A donor at the edge of a square quantum well in a magnetic field

An electron between hard walls at z = 0 and 0.5 has H = ½(p + A)² − 1/r, with r measured from z = 0 on the axis, and A = 0.25(−y, x), in effective atomic units. In the continuum, enclose E, the lowest level with L_z = 0, measured from 2π² + 0.25.

Bounds are rounded outwards (lower ones down, upper ones up), with the costs Δ rounded down, and θ and the lowest K up. Percentages come from the printed bounds, and the one after “at most” is rounded up.

With ρ the distance in the plane, 1/r ≤ 1/ρ, and dropping the diamagnetic term gives the two-dimensional level n = 1/2, E ≥ −2 − 0.25, the last term being B(L_z − 1)/2.

Subband n is sin(nπz/0.5). The next six subbands, 2, 3, 4, 5, 6 and 7, cost 3, 8, 15, 24, 35 and 48 times 2π² more than the lowest, or at least Δ = 59.2, 157, 296, 473, 690 and 947. Hydrogen's ground state and the diamagnetic inequality give ⟨1/r⟩ ≤ √(2⟨K⟩) for the whole kinetic energy K. The ratio of that bound to K's excess over the threshold falls as K grows. So in the higher subbands it is greatest at their lowest K, about 79.3, where it's √158.6/59.2 ≤ θ = 0.22. So 0.78Δ is left after the attraction. Let V(ρ) be the elements of 1/r from the lowest subband, with V₁ the diagonal one. Keeping that subband alone, the planar well of depth V₁ bounds E from above. Completing a square with each higher subband's remaining cost gives the deeper well W = V₁ + ΣV²/(0.78Δ), which bounds it from below. The table shows three of the V. Its W sums five, unrounded, and charges the rest of the variance to the sixth Δ.
ρ | 1/ρ | V₁ | V to 2 | V to 3 | V to 4 | variance of 1/r | W | 0.62/ρ + 0.56 + 0.03125ρ²
0.02 | 50.0 | 4.80 | 2.2 | 1.2 | 0.86 | 8.1 | 4.92 | 31.6
0.03 | 33.3 | 4.73 | 2.1 | 1.1 | 0.75 | 6.7 | 4.84 | 21.2
0.06 | 16.7 | 4.46 | 1.8 | 0.76 | 0.45 | 4.0 | 4.54 | 10.9
0.09 | 11.1 | 4.17 | 1.4 | 0.50 | 0.26 | 2.4 | 4.22 | 7.45
0.2 | 5.00 | 3.21 | 0.67 | 0.088 | 0.038 | 0.46 | 3.22 | 3.66
0.3 | 3.33 | 2.57 | 0.35 | 0.0057 | 0.012 | 0.13 | 2.57 | 2.63
0.4 | 2.50 | 2.11 | 0.20 | −0.011 | 0.0073 | 0.040 | 2.11 | 2.12
0.7 | 1.43 | 1.34 | 0.053 | −0.0076 | 0.0029 | 0.0028 | 1.34 | 1.46
1 | 1.00 | 0.967 | 0.020 | −0.0035 | 0.0013 | 4.2e-4 | 0.967 | 1.21
2 | 0.500 | 0.496 | 0.0027 | −5.5e-4 | 2.1e-4 | 7.8e-6 | 0.496 | 0.995
The last column is proved to exceed W, so E ≥ −0.25 − 0.56 − 0.62²/(2·0.5²) ≥ −1.58. The mean squared separation along z is 0.25·(1/3 − 0.5/π²) ≈ 0.07067, so far out V₁ ≈ 1/ρ − 0.0353/ρ³.

Fine staircases put V₁'s level between −1.15585 and −1.15358, so E ≤ −1.15358. All the V² add up to the variance of 1/r in the lowest subband, so W's sum can stop after a few terms, with the remainder charged to the next Δ:
terms | next Δ | lower | gap/binding | seconds
0 | 59.2 | −1.15876 | 0.45% | 0.5
1 | 157 | −1.15850 | 0.43% | 0.6
2 | 296 | −1.15847 | 0.42% | 0.5
3 | 473 | −1.15847 | 0.42% | 0.5
5 | 947 | −1.15846 | 0.42% | 0.6
So one subband misses at most 0.43% of the binding energy, which is taken at the upper bound. The staircases' own error is 47% of the last gap.

The one-subband state has ⟨ρ⟩ ≈ 0.845 and ⟨V₁⟩ ≈ 1.51, and ⟨V²⟩/Δ is 0.11/59.2 ≈ 0.0019 for 2, 0.012/157 ≈ 7.6e-5 for 3, 0.0041/296 ≈ 1.4e-5 for 4, 0.0014/473 ≈ 3.0e-6 for 5 and 7.4e-4/690 ≈ 1.1e-6 for 6 (uncertified).

Scaling the whole geometry, with each E measured from its own subband:
width | θ | lower | upper | gap/binding
0.15 | 0.064 | −1.63671 | −1.63462 | 0.13%
0.3 | 0.13 | −1.36946 | −1.36621 | 0.24%
0.4 | 0.18 | −1.25095 | −1.24689 | 0.33%
0.5 | 0.22 | −1.15846 | −1.15358 | 0.42%
0.6 | 0.26 | −1.08351 | −1.07772 | 0.54%